The first electron miniband of a CdZnSe/ZnSe superlattice with eight layers in 19.3 nm

At zero in-plane momentum, an electron's envelope u(z) has H = −(d/dz) p (d/dz) + V, with p = (38.1/m) meV nm² for a relative mass m. These model layers repeat without end:

layer | material | d (nm) | V (meV) | m
1 | ZnSe | 2.5 | 250 | 0.16
2 | Cd0.3Zn0.7Se | 2.5 | 0 | 0.14
3 | ZnSe | 0.8 | 250 | 0.16
4 | Cd0.3Zn0.7Se | 3.5 | 0 | 0.14
5 | Cd0.15Zn0.85Se | 2.5 | 120 | 0.15
6 | ZnSe | 2 | 250 | 0.16
7 | Cd0.3Zn0.7Se | 3 | 0 | 0.14
8 | Cd0.15Zn0.85Se | 2.5 | 120 | 0.15

Enclose miniband 1 for all Bloch vectors, in meV.

All bounds are rounded outwards (lower ones down, upper ones up). Widths, gaps and percentages come from the printed bounds.

A free (Neumann) cut lets u jump, so it can only lower the levels. A hard (Dirichlet) one forces u = 0, and can only raise them. Neither leaves any dependence on the Bloch vector. Cutting all eight interfaces leaves boxes with levels V + p(jπ/d)², from j = 0 if free and j = 1 if hard. Here p ≈ 238.1, 272.143, 238.1, 272.143, 254.0, 238.1, 272.143, 254.0 and pπ²/d² ≈ 376.0, 429.8, 3672, 219.3, 401.1, 587.5, 298.4, 401.1. Rounded outwards, the free levels start 0, 0 and the hard ones 220, 299.

Cutting through the middles of layers 1, 3 and 6 leaves three wells.

between layers | lowest free levels ≥ | lowest hard levels ≤
1 and 3 | 73.63 | 176.25
3 and 6 | 47.99, 178.16 | 85.11, 264.29
6 and 1 | 69.74 | 86.71

Sorted, these put miniband 1 in [47.99, 85.11] and miniband 2 above 69.74, which doesn't separate them.

Each level is certified by a count. A layer's solution with end values u and w gives ⟨H − E⟩ = a(u² + w²) − 2buw, where q = √(|E − V|/p), a = pq cot qd and b = pq/sin qd (hyperbolic if E < V). Adding these forms gives an exact Schur complement, a cyclic matrix in which neighbouring interfaces couple by −b (the last by +b if u is antiperiodic). So the levels below E number Σ ⌊qd/π⌋, over layers with E > V, plus that matrix's negative pivots (Wittrick–Williams).

By Floquet theory the bottom of miniband 1 is the first periodic level. At E = 56.65, with p and q unrounded in the later columns:

layer | E − V | q | qd | a | b
1 | −193.35 | 0.9011 | 2.253 | 219.367 | 45.612
2 | 56.65 | 0.4562 | 1.141 | 56.971 | 136.611
3 | −193.35 | 0.9011 | 0.721 | 347.514 | 273.358
4 | 56.65 | 0.4562 | 1.597 | −3.238 | 124.207
5 | −63.35 | 0.4994 | 1.249 | 149.610 | 79.324
6 | −193.35 | 0.9011 | 1.802 | 226.574 | 72.762
7 | 56.65 | 0.4562 | 1.369 | 25.435 | 126.743
8 | −63.35 | 0.4994 | 1.249 | 149.610 | 79.324

From the interface before layer 1, the diagonal is 368.977, 276.338, 404.485, 344.276, 146.372, 376.184, 252.009, 175.045 and the corner entry −79.324. These rounded entries have pivots 369, 271, 336, 122, 19.5, 53.2, 152, 4.3, of the same signs as the exact ones, so the count is 0 + 0 = 0 and the bottom is above 56.65.

The top of miniband 1 is the first antiperiodic level. At E = 56.83:

layer | E − V | q | qd | a | b
1 | −193.17 | 0.9007 | 2.252 | 219.2752 | 45.6398
2 | 56.83 | 0.4570 | 1.142 | 56.7890 | 136.7145
3 | −193.17 | 0.9007 | 0.721 | 347.4691 | 273.3792
4 | 56.83 | 0.4570 | 1.599 | −3.5588 | 124.4128
5 | −63.17 | 0.4987 | 1.247 | 149.4857 | 79.3775
6 | −193.17 | 0.9007 | 1.801 | 226.4892 | 72.7924
7 | 56.83 | 0.4570 | 1.371 | 25.1936 | 126.8881
8 | −63.17 | 0.4987 | 1.247 | 149.4857 | 79.3775

From the interface before layer 1, the diagonal is 368.7609, 276.0642, 404.2581, 343.9103, 145.9269, 375.9749, 251.6828, 174.6793 and the corner entry 79.3775. These rounded entries have pivots 369, 270, 335, 121, 17.9, 24.2, 32.4, −14.6, of the same signs as the exact ones, so the count is 0 + 1 = 1 and the top is below 56.83.

Bisecting on the same count gives the levels for each choice of cut:

cut at | bottom ≥ | top ≤ | excess over the last row's width | time
every interface | 0 | 220 | 1.3×10⁵% | –
every barrier | 47.99 | 85.11 | 2.2×10⁴% | 0.1 s
middle of layer 1 only | 55.81 | 57.61 | 965% | 64 ms on average
middle of layer 2 only | 49.7 | 66.1 | 9604% | –
middle of layer 3 only | 48.2 | 76.5 | 1.7×10⁴% | –
middle of layer 4 only | 56.0 | 77.4 | 1.3×10⁴% | –
middle of layer 5 only | 48.5 | 65.2 | 9782% | –
middle of layer 6 only | 56.481 | 57.241 | 350% | –
middle of layer 7 only | 56.659 | 56.880 | 31% | –
middle of layer 8 only | 56.555 | 56.828 | 62% | –
no cut | 56.659 | 56.828 | – | 55 ms

The free cut in layer 3 loses about 8.5 at the bottom. Adding γu² just after it and subtracting γu² just before it changes nothing in the uncut crystal, but makes the bound 52.964 at γ = 31, 56.627 at γ = 63 and 17.549 at γ = 130 meV nm. These γ are chosen from the uncut crystal's edge state, as about half, once and twice its p(du/dz)/u ≈ 62.6 there.

With no cut, the bottom is also at most 56.660 and the top at least 56.827, so the width lies in [0.167, 0.169]. Miniband 2 starts in [77.329, 77.330], so the gap above lies in [20.501, 20.503].